Raising a lower bound with T1 and T2 operators, a few at a time: one C–S π bond and one Si–C σ bond of the molecule [SiH3]C=S

The molecule CH₄SSi (SMILES [SiH3]C=S). Bond lengths in Å: Si–C 1.89; C–S 1.62. We keep 4 electrons in 4 localized RHF/6-31G orbitals, and freeze the other 36. Filled in the mean field: 1 = σ(Si–C), 2 = π(C–S). Empty: 3 = π*(C–S), 4 = σ*(Si–C).

Let a_p and b_p remove an up and a down electron from orbital p, and E_pq = a_p†a_q + b_p†b_q. Then H = Σ h_pq E_pq + ½ Σ (pq|rs) (E_pq E_rs − δ_qr E_ps) is defined by these rounded integrals, with h_pq = h_qp and (pq|rs) = (qp|rs) = (rs|pq). Any others are set to zero. That can drop small repulsion integrals, apart from their mean field, which we add to h. With that and the rounding, this H is only a model of the active space. Energies are in millihartree.
h11 = −1911, h22 = −1443, h33 = −1352, h44 = −1028, h14 = 219, h23 = −223
(11|11) = 610, (11|22) = 327, (11|33) = 405, (11|44) = 462, (22|22) = 391, (22|33) = 399, (22|44) = 267, (33|33) = 455, (33|44) = 324, (44|44) = 411
(12|12) = 19, (13|13) = 33, (14|14) = 104, (23|23) = 124, (24|24) = 6, (34|34) = 15
(11|14) = −96, (11|23) = 124, (22|14) = −65, (33|14) = −102, (33|23) = 62, (44|14) = −43, (44|23) = 88
(12|13) = 24, (12|24) = −7, (12|34) = −14, (13|24) = −11, (13|34) = −20, (14|23) = −46, (24|34) = 8

E₀ is the lowest energy of this finite-basis H for 4 electrons with total spin 0. ⟨H⟩ is linear in the moments γ_pq = ⟨E_pq⟩ and Γ(pq|rs) = ⟨E_pq E_rs⟩ − δ_qr γ_ps, the spin-free one- and two-electron reduced density matrices (RDMs). As H is real, we can take the state to be real, with γ_pq = γ_qp and Γ(pq|rs) = Γ(rs|pq) = Γ(qp|sr). Minimizing ⟨H⟩ over all values of the moments that meet a chosen set of necessary conditions is a semidefinite program, and gives a lower bound (the variational 2-RDM method, or bootstrap).

Our operators are the excitations E_pq, the triplet excitations M_pq = √6 b_p†a_q, the singlet pairs S_pq = b_q a_p + b_p a_q, the triplet pairs T_pq = √6 a_q a_p, the hole pairs S† and T†, and c_p = √2 a_p and c†. The square roots only clear fractions. Averaging a state over all directions of its spin leaves γ and Γ unchanged, so we always do so, for trial states too. Then γ and Γ determine the averages of our operators' products, through ⟨a_p†a_q⟩ = γ_pq/2, ⟨a_p†b_r†b_s a_q⟩ = [2Γ(pq|rs) + Γ(ps|rq)]/6 and ⟨a_p†a_r†a_s a_q⟩ = [Γ(pq|rs) − Γ(ps|rq)]/6, and the same with a and b exchanged.

The N-representability conditions that we impose are:
- Sum rules, two for the number of electrons and one for the total spin: Σ γ_pp = 4, Σ_r Γ(pq|rr) = 3γ_pq and Σ_r Γ(pr|rq) = 0.
- The square O†O has ⟨O†O⟩ ≥ 0 for every real combination O of the operators in a chosen basis, so that their moment matrix ⟨A†B⟩ is positive semidefinite. It has a block for each type of operator, and the constant 1 counts as type E. Complete blocks give the P (S, T), Q (S†, T†) and G (E, M) conditions.

For a cubic operator O, the three-body terms cancel in the anticommutator {O†, O} = O†O + OO†, which we take as its square. So ⟨{O†, O}⟩ ≥ 0 is one more condition on the same moments (Erdahl). Cubic operators in the basis get blocks of their own, with entries ⟨{A†, B}⟩. The blocks Ec and Ma hold the products E_pq c_r (spin 1/2) and M_pq a_r (spin 3/2), and if complete they give the T2 condition. Sc and Ta hold S_pq c_r (spin 1/2) and T_pq a_r (spin 3/2), and give T1. Not all are independent, as S_pq c_r + S_qr c_p + S_rp c_q = 0.

This H is small enough to diagonalize, so we do that first. To make a trial state, we take the main kets of the exact lowest state, and optimize and round their amplitudes. This trial state, which we don't normalize, gives an upper bound. In its kets, pq creates the singlet pair a_p†b_q† + a_q†b_p†, and pp creates a_p†b_p†.
ψ = 500|11 22⟩ − 112|11 33⟩ − 37|22 44⟩ + 20|14 23⟩ + 19|11 23⟩ − 13|22 33⟩ + 11|13 24⟩ + 10|33 44⟩ + 6|14 22⟩ − 6|14 33⟩ − 3|23 44⟩
Its energy is U ≈ −4478.769, and its correlation energy, counted from its first ket, is 42. The orbitals hold 1.98, 1.90, 0.10 and 0.02 electrons. By the gap we mean U minus the lower bound, and by a gain or loss a rise or fall of the lower bound. We also use E₀ to judge our progress and decide when to stop.

We start with every linear and quadratic operator in the basis. The bound is then −4480.665.

At each step we look for single operators or small groups that would rule out the current minimizer, and shortlist them, mainly by cheap estimates that use ψ. We try each candidate by solving again, and keep the one that raises the bound most per operator. Those that we show or work through are picked afterwards: the winner, and a sample that favours large gains and violations. Choices are made before rounding, and ties or very near ties are broken arbitrarily. Gains, losses and computed bounds follow from the rounded gaps, so a very small gain or loss shows as zero. Moments, matrix entries, weights and other diagnostics are each rounded from unrounded values, so they can disagree in the last digits, or show as zero when small. Numbers are computed in floating point unless they are called proved. Proved bounds are rounded outwards, and the windows between them come from the printed numbers, as do percentages. By the minimizer we mean the optimal moments, taken near their analytic centre if they aren't unique.

The dual solution is a certificate: it writes ⟨H⟩ as the bound plus nonnegative terms, such as weighted squares. A term's slack is its value in ψ, so the slacks add up to the gap and show where the bound, or ψ, falls short. In a tight certificate, an operator's square can therefore have a large weight only if the operator nearly annihilates ψ. A certificate's split into squares isn't unique, so squares that we quote in different places can come from different splits. If a square averages to −v at the minimizer, forcing it up to zero should raise the bound by about kv²/2, where k is its stiffness. A new operator often gains more than that, since it allows other squares too. One extra solve gives the stiffness of every square: 1/k = gᵀ(∇²Φ)⁻¹g, where g is the gradient of that average with respect to the independent moments, and Φ = −μ Σ log det is the interior-point solver's barrier, summed over the blocks and scalar inequalities, at the central path's point with μ = gap/200.

Step 1. The gap is 1.896. We try 22 candidates, and show 10.
(a) The minimizer has γ44 = 0.0195 (0.0162 in ψ) and Γ(11|23) = 0.106 (0.111 in ψ; coefficient 248 in ⟨H⟩, counting every term with this moment). For A = S13c4 and B = S12c4,
⟨{A†, A}⟩ = 4 − 2γ11 − 2γ33 − 2γ44 + 2Γ(11|33) + Γ(11|44) + 2Γ(13|31) + Γ(33|44) = −0.005
⟨{A†, B}⟩ = −2γ23 + 2Γ(11|23) + 2Γ(12|31) + Γ(23|44) = −0.008, ⟨{B†, B}⟩ = 4 − 2γ11 − 2γ22 − 2γ44 + 2Γ(11|22) + Γ(11|44) + 2Γ(12|21) + Γ(22|44) = 0.013
So O = A + 0.4B has ⟨{O†, O}⟩ = −0.0093, against 0.00062 in ψ.
Adding S12c4 and S13c4 would give the enlarged matrix the lowest eigenvalue −0.0074, whose eigenvector's square has stiffness 25000, which suggests a gain of 0.68. They gain 0.372, and separately they gain 0.000 and 0.223.
(b) The minimizer has Γ(33|44) = 0.015 (0.007 in ψ) and Γ(13|31) = −0.1032 (−0.1017 in ψ; coefficient 33 in ⟨H⟩). For A = E31c4 and B = E13c4,
⟨{A†, A}⟩ = 2γ33 + Γ(11|44) + 2Γ(13|31) − Γ(33|44) = −0.004
⟨{A†, B}⟩ = 2Γ(13|13) = −0.11, ⟨{B†, B}⟩ = 2γ11 − Γ(11|44) + 2Γ(13|31) + Γ(33|44) = 3.76
So O = A + 0.03B has ⟨{O†, O}⟩ = −0.0072, against 0.00067 in ψ.
Adding E13c4 and E31c4 would give eigenvalue −0.0071 and stiffness 25000, so we expect 0.63. They gain 0.470, and separately they gain 0.000 and 0.179.
(c) The minimizer has γ33 = 0.1068 (0.1041 in ψ) and Γ(22|33) = 0.006 (0.010 in ψ). For A = S13c2,
⟨{A†, A}⟩ = 4 − 2γ11 − 2γ22 − 2γ33 + Γ(11|22) + 2Γ(11|33) + 2Γ(13|31) + Γ(22|33) = −0.0032
So O = A has ⟨{O†, O}⟩ = −0.0032, against 0.0028 in ψ.
Adding S13c2 would give eigenvalue −0.0032 and stiffness 22000, so we expect 0.11. It gains 0.105.
Gains from other candidates: E31c4 → 0.179; M11a2, M11a3 and M32a3 → 0.366; M11a4 and M21a3 → 0.290; S13c2 and S22c1 → 0.309; S13c4 → 0.223; S13c4 and S14c2 → 0.352; S44c1 → 0.001.
We keep E13c4 and E31c4. To see why E31c4 and E13c4 go together, note that (E31c4)†|22 33⟩ = (E13c4)†|11 22⟩. These kets have amplitudes −13 and 500 in ψ, so they cancel in the adjoint of E31c4 + 0.026 E13c4. Its square averages to 0.00061 in ψ, against 0.0031 for E31c4 alone. The new certificate has E13c4 in the square of E31c4 + 0.03 E13c4, with weight 88, and its cross terms with E13c4 supply 9.0 of the coefficient 33 of Γ(13|13) in ⟨H⟩.

Step 2. The gap is 1.426. We try 24 candidates, and show 7.
Terms with most slack, taking at most one from each block: the square of E34 − 0.39 E21 + 0.21 E12 + 0.13 E24 + … with weight 83 has 0.47.
The minimizer has Γ(34|43) = −0.005 (0.002 in ψ; coefficient 15 in ⟨H⟩). For A = E34c1, B = E31c4, C = E21c1 and D = E42c4,
⟨{A†, A}⟩ = 2γ33 − Γ(11|33) + Γ(11|44) + 2Γ(34|43) = 0.0082
⟨{A†, B}⟩ = −γ33 − Γ(13|31) + Γ(14|41) − Γ(34|43) = 0.0028, ⟨{B†, B}⟩ = 2γ33 + Γ(11|44) + 2Γ(13|31) − Γ(33|44) = 0.002
⟨{A†, C}⟩ = Γ(12|34) = 0.0349, ⟨{B†, C}⟩ = −Γ(12|34) − Γ(14|32) = −0.001, ⟨{C†, C}⟩ = γ22 + Γ(11|11) − Γ(11|22) = 0.107
⟨{A†, D}⟩ = −Γ(13|42) = −0.003, ⟨{B†, D}⟩ = 2Γ(13|42) = 0.005, ⟨{C†, D}⟩ = 0, ⟨{D†, D}⟩ = 2γ44 + Γ(22|44) + 2Γ(24|42) − Γ(44|44) = 0.02
So O = A − 0.6B − 0.3C + 0.2D has ⟨{O†, O}⟩ = −0.0077, against 0.010 in ψ.
Adding E21c1, E34c1 and E42c4 would give eigenvalue −0.0073 and stiffness 9100, so we expect 0.24. They gain 0.306, and separately they gain 0.001, 0.036 and 0.085.
Other candidates:
add | lowest eigenvector of the enlarged matrix | eigenvalue −v | eigenvector's square in ψ | k | kv²/2 | gain
E21c1, E34c1 | 0.8 E34c1 − 0.6 E31c4 − 0.2 E21c1 + … | −0.0063 | 0.0036 | 7700 | 0.15 | 0.192
M21a3, M23a4, M31a3, M32a4, M41a4 | 0.7 M31a3 − 0.5 M32a4 − 0.4 M41a4 − 0.1 M21a3 + … | −0.015 | 0.0001 | 6500 | 0.73 | 0.661
M21a3, M31a3, M32a4, M42a3 | 0.8 M31a3 + 0.6 M42a3 − 0.2 M32a4 − 0.1 M21a3 | −0.012 | 0.0004 | 8400 | 0.60 | 0.355
S12c3, S22c1, S22c4, S23c1, S33c4 | 0.7 S12c3 − 0.5 S22c4 − 0.5 S23c1 − 0.09 S33c4 + … | −0.016 | 0.0009 | 6000 | 0.77 | 0.567
S12c3, S22c4, S33c4, S34c2 | 0.8 S12c3 − 0.5 S22c4 − 0.4 S34c2 − 0.08 S33c4 | −0.011 | 0.0012 | 8100 | 0.49 | 0.424
S14c2, S22c3, S44c3 | 0.8 S22c3 + 0.6 S14c2 − 0.024 S44c3 | −0.010 | 0.0015 | 6100 | 0.31 | 0.185
We keep M21a3, M23a4, M31a3, M32a4 and M41a4. Note that (M32a4)†|11 33⟩ = −(M23a4)†|11 22⟩. These kets have amplitudes −112 and 500 in ψ, so they cancel in the adjoint of M32a4 − 0.22 M23a4. Its square averages to 0.028 in ψ, against 0.32 for M32a4 alone. The new certificate has M23a4 in the square of M31a3 − 0.63 M32a4 − 0.26 M41a4 + 0.09 M23a4 + …, with weight 58, and its cross terms with M23a4 supply 21 of the coefficient 124 of Γ(23|23) in ⟨H⟩.

Step 3. The gap is 0.765. We try 27 candidates, and show 10.
Slack in each block or other part of the certificate, leaving out any that rounds to zero: E 0.48, M 0.04, S 0.06, S† 0.06, T 0.03, T† 0.03, Ec 0.06, Ma 0.01.
(a) The minimizer has γ44 = 0.0176 (0.0162 in ψ). For A = S11c4 and B = S33c4,
⟨{A†, A}⟩ = 8 − 8γ11 − 4γ44 + 4Γ(11|11) + 4Γ(11|44) = 0.001
⟨{A†, B}⟩ = 4Γ(13|13) = −0.25, ⟨{B†, B}⟩ = 8 − 8γ33 − 4γ44 + 4Γ(33|33) + 4Γ(33|44) = 7.51
So O = A + 0.03B has ⟨{O†, O}⟩ = −0.0072, against 0.00012 in ψ.
Adding S11c4 and S33c4 would give eigenvalue −0.0074 and stiffness 7100, so we expect 0.19. They gain 0.139, though neither helps alone.
(b) The minimizer has Γ(33|44) = 0.0096 (0.0067 in ψ) and Γ(34|34) = 0.0059 (0.0036 in ψ; coefficient 15 in ⟨H⟩). For A = M42a3, B = M32a4 and C = M23a4,
⟨{A†, A}⟩ = 3γ44 + Γ(22|33) − 2Γ(22|44) − Γ(23|32) − Γ(24|42) − 2Γ(33|44) − Γ(34|43) = 0.0031
⟨{A†, B}⟩ = −3Γ(34|34) = −0.0178, ⟨{B†, B}⟩ = 3γ33 − 2Γ(22|33) + Γ(22|44) − Γ(23|32) − Γ(24|42) − 2Γ(33|44) − Γ(34|43) = 0.320
⟨{A†, C}⟩ = 3Γ(24|24) = −0.020, ⟨{B†, C}⟩ = −3Γ(23|23) = 1.282, ⟨{C†, C}⟩ = 3γ22 − 2Γ(22|33) − 2Γ(22|44) − Γ(23|32) − Γ(24|42) + Γ(33|44) − Γ(34|43) = 5.63
So O = A + 0.4B − 0.09C has ⟨{O†, O}⟩ = −0.0030, against 0.00018 in ψ.
Adding M42a3 would give eigenvalue −0.0034 and stiffness 16000, so we expect 0.092. It gains 0.130.
Gains from other candidates: E21c4 → 0.060; E24c1 → 0.019; E34c4 → 0.024; E42c4 → 0.030; M12a3 → 0.136; M13a4 and M31a4 → 0.136; M22a4 → 0.039; M33a4 → 0.098.
We keep M12a3, which takes two electrons from π(C–S) and π*(C–S) and puts one into σ(Si–C). Since M12a3 puts an electron into the nearly full σ(Si–C), and its adjoint puts an electron into the nearly full π(C–S), both nearly annihilate ψ, and its square averages to only 0.0038 there. The new certificate has M12a3 in the square of M12a3 − 0.23 M41a4 − 0.19 M31a3 + 0.06 M32a4 + …, with weight 47, and its cross terms with M12a3 supply −17 of the coefficient −40 of Γ(13|43) in ⟨H⟩.

Step 4. The gap is 0.629. We try 23 candidates, and show 6.
Terms with most slack: the square of E23 − 0.76 E22 − 0.67 E33 + 1.53 + … with weight 93 has 0.25; the square of E31c4 + 0.03 E13c4 with weight 93 has 0.07.
The minimizer has γ33 = 0.1060 (0.1041 in ψ) and Γ(22|23) = 0.0755 (0.0735 in ψ; coefficient 0 in ⟨H⟩). For A = S22c3, B = S33c2 and C = S11c3,
⟨{A†, A}⟩ = 8 − 8γ22 − 4γ33 + 4Γ(22|22) + 4Γ(22|33) = 0.0061
⟨{A†, B}⟩ = 4γ23 − 4Γ(22|23) − 4Γ(23|33) = −0.0068, ⟨{B†, B}⟩ = 8 − 4γ22 − 8γ33 + 4Γ(22|33) + 4Γ(33|33) = 0.006
⟨{A†, C}⟩ = 4Γ(12|12) = 0.053, ⟨{B†, C}⟩ = −4Γ(12|13) = −0.009, ⟨{C†, C}⟩ = 8 − 8γ11 − 4γ33 + 4Γ(11|11) + 4Γ(11|33) = 0.44
So O = A + 0.6B − 0.1C has ⟨{O†, O}⟩ = −0.0050, against 0.0033 in ψ.
Adding S11c3, S22c3 and S33c2 would give eigenvalue −0.0039 and stiffness 15000, so we expect 0.11. They gain 0.116, though none of them helps alone.
Other candidates:
add | eigenvector | −v | in ψ | k | kv²/2 | gain
E24c1 | 0.9 E31c4 − 0.3 E24c1 + 0.03 E13c4 | −0.00055 | 0.0010 | 490000 | 0.074 | 0.049
M11a4 | 0.7 M11a4 − 0.5 M41a4 − 0.4 M32a4 + 0.3 M31a3 + … | −0.0039 | 0.00056 | 14000 | 0.11 | 0.136
M33a4 | 0.7 M33a4 − 0.4 M31a3 + 0.3 M41a4 + 0.3 M32a4 + … | −0.0044 | 0.00066 | 4700 | 0.045 | 0.104
M42a3 | 0.8 M42a3 + 0.5 M12a3 + 0.4 M31a3 − 0.1 M41a4 + … | −0.0054 | 0.00025 | 8600 | 0.13 | 0.170
S13c4, S24c1 | 0.7 S13c4 − 0.7 S24c1 | −0.0024 | 0.00060 | 36000 | 0.10 | 0.106
We keep M42a3, which takes two electrons from π(C–S) and π*(C–S) and puts one into σ*(Si–C). Since M42a3 takes an electron from the nearly empty π*(C–S), and its adjoint takes an electron from the nearly empty σ*(Si–C), both nearly annihilate ψ, and its square averages to only 0.0038 there. The new certificate has M42a3 in the square of M42a3 + 0.54 M12a3 + 0.3 M32a4 + 0.13 M31a3 + …, with weight 53, and its cross terms with M42a3 supply −116 of the coefficient −130 of Γ(14|22) in ⟨H⟩.

Step 5. The gap is 0.459. We try 23 candidates, and show 10.
Slack by part: E 0.233, M 0.037, S 0.052, S† 0.077, Ec 0.040, Ma 0.020.
The minimizer has Γ(13|31) = −0.1033 (−0.1017 in ψ; coefficient 33 in ⟨H⟩) and Γ(12|31) = −0.061 (−0.057 in ψ; coefficient 48 in ⟨H⟩). For A = E31c4, B = E24c1 and C = E13c4,
⟨{A†, A}⟩ = 2γ33 + Γ(11|44) + 2Γ(13|31) − Γ(33|44) = 0.00315
⟨{A†, B}⟩ = −γ23 − Γ(12|31) − Γ(24|43) = 0.00121, ⟨{B†, B}⟩ = 2γ22 − Γ(11|22) + Γ(11|44) + 2Γ(24|42) = 0.0035
⟨{A†, C}⟩ = 2Γ(13|13) = −0.1088, ⟨{B†, C}⟩ = −Γ(12|13) = −0.002, ⟨{C†, C}⟩ = 2γ11 − Γ(11|44) + 2Γ(13|31) + Γ(33|44) = 3.76
So O = A − 0.3B + 0.03C has ⟨{O†, O}⟩ = −0.00037, against 0.0010 in ψ.
Adding E24c1 would give eigenvalue −0.00035 and stiffness 460000, so we expect 0.028. It gains 0.020.
Other candidates:
add | eigenvector | −v | in ψ | k | kv²/2 | gain
E21c1 | E31c4 + 0.04 E21c1 + 0.03 E13c4 | −0.00019 | 0.00056 | 410000 | 0.007 | 0.009
E31c1 | E31c4 + 0.03 E13c4 − 0.013 E31c1 | −0.00032 | 0.00037 | 650000 | 0.033 | 0.020
E34c4 | E31c4 + 0.07 E34c4 + 0.03 E13c4 | −0.00050 | 0.00027 | 430000 | 0.054 | 0.032
M11a4 | 0.7 M11a4 + 0.6 M31a3 − 0.4 M32a4 + 0.2 M12a3 + … | −0.0031 | 0.00049 | 16000 | 0.077 | 0.099
M22a4 | 0.6 M22a4 − 0.5 M41a4 − 0.4 M42a3 − 0.3 M32a4 + … | −0.0028 | 0.0010 | 12000 | 0.047 | 0.097
M31a2 | 0.7 M31a3 − 0.6 M12a3 − 0.4 M32a4 − 0.04 M31a2 + … | −0.0010 | 0.00022 | 57000 | 0.029 | 0.051
M33a4 | 0.7 M33a4 + 0.4 M32a4 − 0.4 M31a3 + 0.3 M41a4 + … | −0.0067 | 0.00044 | 6400 | 0.14 | 0.199
S12c4, S13c4 | 0.9 S13c4 + 0.3 S12c4 | −0.0024 | 0.00031 | 21000 | 0.060 | 0.078
S13c4, S24c1 | 0.8 S13c4 − 0.6 S24c1 | −0.0020 | 0.00060 | 34000 | 0.068 | 0.089
We keep M33a4, which takes two electrons from π*(C–S) and σ*(Si–C) and puts one into π*(C–S). Note that (M33a4)†|11 23⟩ = (M23a4)†|11 22⟩. These kets have amplitudes 19 and 500 in ψ, so they cancel in the adjoint of M33a4 − 0.038 M23a4. Its square averages to 0.0036 in ψ, against 0.012 for M33a4 alone. The new certificate has M33a4 in the square of M31a3 − 0.93 M33a4 + 0.85 M41a4 − 0.23 M32a4 + 0.07 M23a4 + …, with weight 47, and its cross terms with M33a4 supply 32 of the coefficient 176 of Γ(23|44) in ⟨H⟩.

Step 6. The gap is 0.260. We try 23 candidates, and show 10.
Slack by part: E 0.127, M 0.017, S 0.024, S† 0.078, Ec 0.001, Ma 0.013.
The minimizer has Γ(13|31) = −0.1031 (−0.1017 in ψ; coefficient 33 in ⟨H⟩) and γ23 = 0.0549 (0.0560 in ψ; coefficient −446 in ⟨H⟩). For A = E31c4, B = E21c4 and C = E13c4,
⟨{A†, A}⟩ = 2γ33 + Γ(11|44) + 2Γ(13|31) − Γ(33|44) = 0.00274
⟨{A†, B}⟩ = 2γ23 + 2Γ(12|31) − Γ(23|44) = −0.0035, ⟨{B†, B}⟩ = 2γ22 + Γ(11|44) + 2Γ(12|21) − Γ(22|44) = 0.018
⟨{A†, C}⟩ = 2Γ(13|13) = −0.101, ⟨{B†, C}⟩ = 2Γ(12|13) = 0.004, ⟨{C†, C}⟩ = 2γ11 − Γ(11|44) + 2Γ(13|31) + Γ(33|44) = 3.76
So O = A + 0.2B + 0.03C has ⟨{O†, O}⟩ = −0.00057, against 0.00022 in ψ.
Adding E21c4 would give eigenvalue −0.00062 and stiffness 54000, so we expect 0.010. It gains 0.007.
Other candidates:
add | eigenvector | −v | in ψ | k | kv²/2 | gain
E34c4 | E31c4 + 0.07 E34c4 + 0.03 E13c4 | −0.00051 | 0.00024 | 110000 | 0.014 | 0.008
M11a4 | 0.7 M11a4 − 0.4 M33a4 + 0.4 M12a3 − 0.3 M42a3 + … | −0.0012 | 0.00005 | 48000 | 0.035 | 0.036
M22a4 | 0.6 M33a4 − 0.5 M12a3 + 0.4 M22a4 + 0.3 M42a3 + … | −0.00066 | 0.000024 | 190000 | 0.041 | 0.036
M31a2 | 0.5 M12a3 − 0.5 M33a4 − 0.5 M42a3 + 0.03 M31a2 + … | −0.00034 | 0.000047 | 130000 | 0.008 | 0.012
S12c4, S13c4 | S13c4 + 0.3 S12c4 | −0.0017 | 0.00016 | 17000 | 0.025 | 0.021
S12c4, S13c4, S24c1 | 0.9 S13c4 − 0.4 S24c1 + 0.2 S12c4 | −0.0023 | 0.00025 | 14000 | 0.037 | 0.035
S13c4 | S13c4 | −0.00013 | 0.00060 | 55000 | <0.001 | 0.001
S13c4, S24c1 | 0.8 S13c4 − 0.6 S24c1 | −0.0014 | 0.00060 | 27000 | 0.026 | 0.023
S13c4, S24c1, S44c2 | 0.8 S13c4 − 0.6 S24c1 + 0.04 S44c2 | −0.0019 | 0.00021 | 26000 | 0.047 | 0.049
We keep M11a4, which takes two electrons from σ(Si–C) and σ*(Si–C) and puts one into σ(Si–C). The new certificate has M11a4 in the square of M11a4 + 0.94 M12a3 − 0.49 M41a4 − 0.13 M33a4 + …, with weight 36, and its cross terms with M11a4 supply 18 of the coefficient 33 of Γ(13|31) in ⟨H⟩.

Step 7. The gap is 0.224. We try 13 candidates, and show 5.
Terms with most slack: the square of E14 − 0.28 E23 + 0.13 E22 − 0.12 + … with weight 329 has 0.08; the square of S12† + 0.13 S13† + 0.06 S24† − 0.06 S34† with weight 86 has 0.05.
add | eigenvector | −v | in ψ | k | kv²/2 | gain
M31a2 | 0.8 M11a4 − 0.4 M41a4 + 0.3 M21a3 − 0.04 M31a2 + … | −0.00044 | 0.000005 | 390000 | 0.038 | 0.035
S12c4, S13c4 | S13c4 + 0.2 S12c4 | −0.00029 | 0.000039 | 41000 | 0.002 | 0.002
S13c4, S14c2, S24c1 | 0.8 S13c4 − 0.6 S24c1 − 0.2 S14c2 | −0.00072 | 0.00017 | 39000 | 0.010 | 0.010
S13c4, S24c1 | 0.8 S13c4 − 0.6 S24c1 | −0.00036 | 0.00060 | 40000 | 0.003 | 0.003
S13c4, S24c1, S44c2 | 0.7 S24c1 − 0.7 S13c4 − 0.04 S44c2 | −0.00088 | 0.00017 | 46000 | 0.018 | 0.022
We keep M31a2, which takes two electrons from σ(Si–C) and π(C–S) and puts one into π*(C–S). Note that M21a3|11 33⟩ = −M31a2|11 22⟩. These kets have amplitudes −112 and 500 in ψ, so they cancel in M21a3 − 0.22 M31a2. Its square averages to 0.028 in ψ, against 0.32 for M21a3 alone. The new certificate has M31a2 in the square of M11a4 − 0.59 M41a4 + 0.34 M21a3 − 0.05 M31a2 + …, with weight 76.

Step 8. The gap is 0.189. We try 5 candidates, and show 2.
Gains from some candidates: M13a4, M41a3, M42a4 and M43a4 → 0.015; S11c2, S14c2, S34c1 and S44c2 → 0.010.
A larger group can help where its members can't. So when progress is slow, we may also add many of a block's operators at once, and repeatedly drop those that the certificate needs least. Of the groups along the way that are small enough for one step (never over 14) and keep over 15% of the gain that the pruning starts with, we take the one that gains most per operator. Blocks that are hardly violated or lack fewer than four operators are left out. A dash means that the operators added gain too little to be worth pruning, or that pruning left no such group.
block | lowest eigenvalue if complete | missing operators | gain from all | group left by pruning | its gain | per operator
Ec | −0.0047 | 62 | 0.176 | – | – | –
Ma | −0.0023 | 14 | 0.026 | M11a3, M12a4, M13a4, M22a3, M32a3, M41a2, M41a3 | 0.025 | 0.0036
Sc | −0.0024 | 24 | 0.026 | S11c3, S12c4, S34c1, S44c3 | 0.018 | 0.0045
We keep S11c3, S12c4, S34c1 and S44c3.

Step 9. The gap is 0.171. We try 12 candidates, and show 7.
Slack by part: E 0.069, M 0.003, S 0.002, S† 0.084, Ma 0.009, Sc 0.004.
add | eigenvector | −v | in ψ | k | kv²/2 | gain
M11a2, M11a3, M32a3 | 0.7 M11a2 + 0.7 M32a3 − 0.2 M11a3 | −0.00021 | 0.000014 | 49000 | 0.001 | 0.002
S11c2 | 0.9 S12c4 − 0.3 S34c1 − 0.1 S11c3 + 0.002 S11c2 + … | −0.000014 | 0.000022 | 4700000 | <0.001 | 0.001
S13c4 | 0.8 S13c4 + 0.6 S12c4 − 0.1 S34c1 − 0.06 S11c3 + … | −0.00023 | 0.000014 | 25000 | 0.001 | 0.003
S14c2 | 0.8 S14c2 + 0.5 S34c1 − 0.2 S12c4 + 0.2 S11c3 + … | −0.00024 | 0.000075 | 55000 | 0.002 | 0.003
S14c3 | 0.6 S34c1 − 0.5 S12c4 + 0.5 S14c3 + 0.06 S11c3 + … | −0.00013 | 0.000012 | 69000 | 0.001 | 0.003
S24c1 | 0.8 S24c1 + 0.5 S12c4 − 0.3 S34c1 − 0.08 S11c3 + … | −0.00014 | 0.000024 | 120000 | 0.001 | 0.003
S33c2 | 0.9 S12c4 − 0.3 S34c1 − 0.1 S11c3 − 0.08 S33c2 + … | −0.000011 | 0.000019 | 4000000 | <0.001 | 0.001
We keep S13c4, which takes three electrons from σ(Si–C), π*(C–S) and σ*(Si–C).

At step 9 we also tried adding many operators at once and pruning them, but got no better small group. With 17 operators added, the bound is −4478.937 and the gap is 0.168. We stop here, after trying two more steps and undoing them, because they gain little per operator. The first one's best candidate, S44c2, would gain only 0.002. Adding many operators at once and pruning them gives no better small group.

To judge what completing one block would gain, we can add up kv²/2 over the negative eigenvectors that it would have at the last minimizer:
block | lowest eigenvalue | Σ kv²/2 | gain
Ec | −0.0048 | 0.25 | 0.155
Ma | −0.00017 | 0.002 | 0.005
Sc | −0.00017 | 0.002 | 0.005
Ta | 0 | 0 | 0.000
Completing every cubic block would leave a gap of 0.013.

To see which of the first 8 choices still matter, we take each out of the final basis in turn:
operators | gain when added | loss if removed now
E13c4, E31c4 | 0.470 | 0.000
M21a3, M23a4, M31a3, M32a4, M41a4 | 0.661 | 0.335
M12a3 | 0.136 | 0.114
M42a3 | 0.170 | 0.020
M33a4 | 0.199 | 0.007
M11a4 | 0.036 | 0.005
M31a2 | 0.035 | 0.002
S11c3, S12c4, S34c1, S44c3 | 0.018 | 0.021

The sum-of-squares certificate for the conditions that we chose, rounded to rational numbers and verified in exact arithmetic, proves E₀ ≥ −4478.937. These are some of its main squares:
weight | operator | slack
269 | E14 − 0.27 E23 − 0.12 E32 + 0.09 E41 + … | 0.063
106 | S22† + 0.3 S11† + 0.23 S33† − 0.13 S14† + … | 0.044
88 | S12c4 − 0.33 S34c1 − 0.15 S11c3 + 0.03 S13c4 + … | 0.006
82 | M41a4 + 0.75 M31a3 + 0.42 M42a3 + 0.26 M12a3 + … | 0.001
47 | M12a3 + 0.93 M33a4 − 0.47 M31a3 + 0.42 M21a3 + … | 0.005
42 | M42a3 + 0.61 M31a3 − 0.22 M11a4 − 0.1 M21a3 + … | 0.002
Note that S22†|11 33⟩ = S33†|11 22⟩. These kets have amplitudes −112 and 500 in ψ, so they cancel in S22† + 0.22 S33†. Its square averages to 0.0008 in ψ, against 0.19 for S22† alone.

With the trial state, we have proved −4478.937 ≤ E₀ ≤ −4478.769, a window of 0.168, or 0.40% of ψ's correlation energy. Our earlier diagonalization gave E₀ ≈ −4478.782, so the lower bound is off by 0.155 and the upper by 0.013.